Eight impenetrable particles of unequal masses

Point particles of masses 6, 1, 6, 1, 2, 1, 2 and 6 keep that order in a hard box of length 1. H = −Σ(1/mᵢ)∂ᵢ², and ψ vanishes at every contact, so this is a billiard in an 8-simplex. Bound its ground energy E, in units of π².

Bounds are rounded outwards (lower ones down, upper ones up). Percentages come from the printed bounds.

Equal masses m are free fermions with E = 204/m, and adding mass lowers E, so 34 ≤ E ≤ 204.

Let s₀, …, s₈ be the gaps. Their product φ is positive, and its local energy Hφ/φ, whose minimum is a lower bound (Barta), is 1/(3s₀s₁) + 2/(s₁s₂) + 1/(3s₂s₃) + 2/(s₃s₄) + 1/(s₄s₅) + 2/(s₅s₆) + 1/(s₆s₇) + 1/(3s₇s₈). Apply AM–GM with the weights (4, 8, 2, 8, 4, 7, 4, 4)/41. The resulting monomial is least at s = (4, 12, 10, 10, 12, 11, 11, 8, 4)/82, so π²E ≥ 8×41³/(4⁸·7⁷·8³²·10²⁰·11²²·12²⁶·24⁸)^(1/41), or E ≥ 60.29.

Dropping the kinetic energy of every (k + 1)-th particle turns it into a wall that may stand anywhere. A block between walls costs e/length², and by Hölder the blocks together cost at least (Σ∛e)³. Unequal blocks are triangles and tetrahedra, certified by finite elements. Their e and all cube roots are rounded down.

k | frozen particles | blocks' masses and e | cost
1 | 1, 3, 5, 7 | (1) 1; (1) 1; (1) 1; (6) 1/6 | (1 + 1 + 1 + 0.550)³ ≥ 44.73
1 | 2, 4, 6, 8 | (6) 1/6; (6) 1/6; (2) 1/2; (2) 1/2 | (0.550 + 0.550 + 0.793 + 0.793)³ ≥ 19.37
2 | 1, 4, 7 | (1, 6) 2.475; (2, 1) 3.643; (6) 1/6 | (1.352 + 1.538 + 0.550)³ ≥ 40.70
2 | 2, 5, 8 | (6) 1/6; (6, 1) 2.475; (1, 2) 3.643 | (0.550 + 1.352 + 1.538)³ ≥ 40.70
2 | 3, 6 | (6, 1) 2.475; (1, 2) 3.643; (2, 6) 1.555 | (1.352 + 1.538 + 1.158)³ ≥ 66.33
3 | 1, 5 | (1, 6, 1) 9.806; (1, 2, 6) 6.832 | (2.140 + 1.897)³ ≥ 65.79
3 | 2, 6 | (6) 1/6; (6, 1, 2) 6.729; (2, 6) 1.555 | (0.550 + 1.887 + 1.158)³ ≥ 46.46
3 | 3, 7 | (6, 1) 2.475; (1, 2, 1) 11.72; (6) 1/6 | (1.352 + 2.271 + 0.550)³ ≥ 72.66
3 | 4, 8 | (6, 1, 6) 4.941; (2, 1, 2) 8.892 | (1.703 + 2.071)³ ≥ 53.75

Each particle moves in k of its k + 1 rows, so E ≥ 44.73 + 19.37 ≥ 64.10, E ≥ (40.70 + 40.70 + 66.33)/2 ≥ 73.86 and E ≥ (65.79 + 46.46 + 72.66 + 53.75)/3 ≥ 79.55. From above, try Πsᵃ, with a power a for each gap.

gap | adjacent Σ1/m | a | Σ(1/m)/(2a − 1) | mean s
s₀ | 1/6 | 1 | 1/6 | 3/35 = 0.086
s₁ | 1/6 + 1 = 7/6 | 3/2 | 7/12 | 4/35 = 0.114
s₂ | 1 + 1/6 = 7/6 | 3/2 | 7/12 | 4/35 = 0.114
s₃ | 1/6 + 1 = 7/6 | 3/2 | 7/12 | 4/35 = 0.114
s₄ | 1 + 1/2 = 3/2 | 7/4 | 3/5 | 4.5/35 = 0.129
s₅ | 1/2 + 1 = 3/2 | 7/4 | 3/5 | 4.5/35 = 0.129
s₆ | 1 + 1/2 = 3/2 | 7/4 | 3/5 | 4.5/35 = 0.129
s₇ | 1/2 + 1/6 = 2/3 | 5/4 | 4/9 | 3.5/35 = 0.100
s₈ | 1/6 | 1 | 1/6 | 3/35 = 0.086

With Σ(2a + 1) = 35 and the fourth column's sum, Dirichlet's integral gives π²E ≤ 34×33×(779/180)/4. A polynomial factor improves on it:

degree | terms | E ≤ | excess over 79.55 | time
0 | 1 | 123.0 | 55% | 6 ms
1 | 9 | 118.4 | 49% | 7 ms
2 | 45 | 110.2 | 39% | 10 ms
3 | 165 | 107.0 | 35% | 50 ms

So 79.55 ≤ E ≤ 107.0, where the lower bound is that of k = 3. The last trial state has the mean gaps (0.068, 0.120, 0.120, 0.122, 0.134, 0.134, 0.133, 0.101, 0.068).